Delsarte–Yudin bounds for 34 particles on the sphere S² with the flat-topped repulsion exp(−(r/1.5)³)

N = 34 classical particles lie on the unit sphere in ℝ³, and r is the chord between two. The energy E sums exp(−(r/1.5)³) over all 561 pairs, and E₀ is its minimum. Particles may coincide.

Bounds, including those on the energy's second difference in N, are rounded outwards (lower ones down, upper ones up). Gaps and the slack on the trial come from the printed bounds, and shares of the slack are rounded so that they add up.

Write exp(−(r/1.5)³) as f(t), with t = x·y = 1 − r²/2. The zonal polynomials of S² are P₁ = t, P₂ = (3t² − 1)/2, P₃ = (5t³ − 3t)/2, P₄ = (35t⁴ − 30t² + 3)/8, P₅ = (63t⁵ − 70t³ + 15t)/8, … By the addition theorem, each structure factor S_k = 1 + (1/17) Σ_pairs P_k(t) is a sum of squares. For h = Σ c_k P_k,
E = 578 c₀ − 17 h(1) + Σ_pairs (f − h) + 17 Σ_(k≥1) c_k S_k,
so E₀ ≥ 578 c₀ − 17 h(1) if h ≤ f and c₁, c₂, … ≥ 0. Numerically f = 0.484 + 0.498 P₁ + 0.0874 P₂ − 0.0371 P₃ − 0.0220 P₄ − 0.00592 P₅ − 0.00167 P₆ + … The negative P₃ term rules out h = f.

Linear programs find h, and interval arithmetic proves h ≤ f. The dual optimum (uncertified) gives a particle w partners at each contact point t, and its first negative S_k shows the least degree worth trying next.
degree | t (w) with w ≥ 0.01 | f(t) | lower bound | next S_k ≤ −0.002 (k ≤ 30) | seconds
1 | −0.03 (33) | 0.416 | 233.5 | S₂ = −15 | 0.03
2 | −0.333 (25.5), 1 (7.5) | 0.275, 1 | 246.798 | – | 0.02

The best of 300 descents puts the particles on 4 sites, to within r = 0.02: 2 sites holding 9 and 2 sites holding 8. Pairs of sites lie at t = −0.378 (×1), −0.333 (×4), −0.287 (×1). Its S_k start 0.0068, 0.098, 19, 8.8, 0.16, 13. Its verified energy gives 246.798 ≤ E₀ ≤ 247.006. Random positions average 271.56, so the correlation energy (the amount that the upper bound saves) is 24.55. Relative to the correlation energy, the gap is 55% at degree 1 and 0.85% at 2.

A short certificate is exactly
h = 0.45639 + 0.4715 P₁ + 0.0721 P₂,
with h ≤ f proved on 18 subintervals. It has h(1) = 0.99999 against f(1) = 1, so E₀ ≥ 246.793. Its slack on the trial is 0.213. From unrounded values, the S_k supply 82.7% of that, including S₁ (25.8%) and S₂ (56.9%). The table shares out the rest, assigning the trial's pairs to the nearest local minimum of f − h.
t | P₁, P₂ | f | h | pairs | share of slack
−0.334 | −0.334, −0.333 | 0.27493 | 0.27492 | 433 | 16.7%
1 | 1, 1 | 1.00000 | 0.99999 | 128 | 0.6%

The same h gives E₀ ≥ 0.228195N² − 0.499995N for every N.
N | lower | trial's sites × occupancy | upper
32 | 217.67184 | 4×8 | 217.67585
33 | 232.004 | 1×9 + 3×8 | 232.169
34 | 246.793 | 2×9 + 2×8 | 247.006
35 | 262.039 | 3×9 + 1×8 | 262.195
36 | 277.74090 | 4×9 | 277.74600
With the best bounds for 34, this puts E₀(35) − 2E₀(34) + E₀(33) between 0.03 and 0.77.

Must particles come close? If all pairs have r ≥ r₀, h ≤ f is only needed there, and degree 30 gives E ≥ 246.822 for r₀ = 0.02, E ≥ 246.948 for r₀ = 0.05 and E ≥ 247.766 for r₀ = 0.1. The last exceeds the upper bound, so every ground state has a pair with r < 0.1.